Shooting with a truncated series for a quadratic-plus-quartic potential in three dimensions

(a) A particle in three dimensions has H = −∇² + V with V = 9r⁴ + 2r² (ħ²/2m = 1). E₀ is its lowest energy. Enclose E₀ with a few terms of a Taylor series.
(b) E₀ is its lowest energy with angular momentum ℓ = 2. The rest is as in (a).

(a) The ground state has no node, so work among radial states. Here ∇²ψ = ψ″ + 2ψ′/r, with weight r².

Solve (H − E)Pφ = 0 by a series P = Σcₙrⁿ with c₀ = 1, and cut it off, leaving (H − E)Pφ = Rφ. If P > 0 and R ≥ 0, Barta's inequality gives E₀ ≥ E. If R ≤ 0 up to a first zero of P, then Pφ cut off there is a trial state, and E₀ ≤ E.

With E = 17/2 and φ = e^(−5r²/4), n(n + 1)cₙ = (5n − 11)cₙ₋₂ − (17/4)cₙ₋₄ + 9cₙ₋₆. So c₂ = (−1)/6 = −1/6, c₄ = (−3/2 − 17/4)/20 = −23/80 and c₆ = (−437/80 + 17/24 + 9)/42 = 1019/10080. Stopping there,
  P = 1019r⁶/10080 − 23r⁴/80 − r²/6 + 1 = (r² − 5/2)²(1019r²/10080 + 4/25) + 2921r⁴/50400 + 61r²/40320 > 0
  R = 1019r¹⁰/1120 − 121651r⁸/40320 + 10699r⁶/4032 = (1019/1120)r⁶(r² − 5/3)² + 629r⁸/40320 + 509r⁶/4032 ≥ 0
so E₀ ≥ 17/2 = 8.5.

With E = 9 and φ = e^(−7r²/4), n(n + 1)cₙ = (7n − 25/2)cₙ₋₂ − (41/4)cₙ₋₄ + 9cₙ₋₆. So c₂ = (3/2)/6 = 1/4 and c₄ = (31/8 − 41/4)/20 = −51/160. Stopping there,
  P(2) = 1 + 1 − 51/10 < 0
  −R = 459r⁸/160 − 3531r⁶/640 + 949r⁴/320 = (459/160)r⁴(r² − 1)² + 141r⁶/640 + 31r⁴/320 ≥ 0 up to r = 2
so E₀ ≤ 9.

So 8.50 ≤ E₀ ≤ 9.00, a gap of 5.7% of the zero-point energy. Numerically (uncertified) E₀ ≈ 8.746. On the same scale the lower bound misses it by 2.8%, and the upper by 2.9%.

(b) Writing ψ = r²Yf(r), with Y a spherical harmonic, makes f a radial function in 7 dimensions, with ∇²f = f″ + 6f′/r and weight r⁶.

With E = 23 and φ = e^(−3r²/2), n(n + 5)cₙ = (6n − 14)cₙ₋₂ − 7cₙ₋₄ + 9cₙ₋₆. So c₂ = (−2)/14 = −1/7, c₄ = (−10/7 − 7)/36 = −59/252 and c₆ = (−649/126 + 1 + 9)/66 = 611/8316. Stopping there,
  P = 611r⁶/8316 − 59r⁴/252 − r²/7 + 1 = (r² − 5/2)²(611r²/8316 + 277/2079) + 79r²/1232 + 1391/8316 > 0
  R = 611r¹⁰/924 − 5450r⁸/2079 + 23711r⁶/8316 = (611/924)r⁶(r² − 2)² + 7r⁸/297 + 245r⁶/1188 ≥ 0
so E₀ ≥ 23.

With E = 25 and φ = e^(−2r²), n(n + 5)cₙ = (8n − 13)cₙ₋₂ − 14cₙ₋₄ + 9cₙ₋₆. So c₂ = 3/14 and c₄ = (57/14 − 14)/36 = −139/504. Stopping there,
  P(2) = 1 + 6/7 − 278/63 < 0
  −R = 139r⁸/56 − 1459r⁶/252 + 263r⁴/72 = (139/56)r⁴(r² − 1459/1251)² + 87205r⁴/315252 ≥ 0 up to r = 2
so E₀ ≤ 25.

So 23.00 ≤ E₀ ≤ 25.00, a gap of 8.3% of the height above the bottom of the well. Numerically (uncertified) E₀ ≈ 24.166. On the same scale the lower bound misses it by 4.8%, and the upper by 3.5%.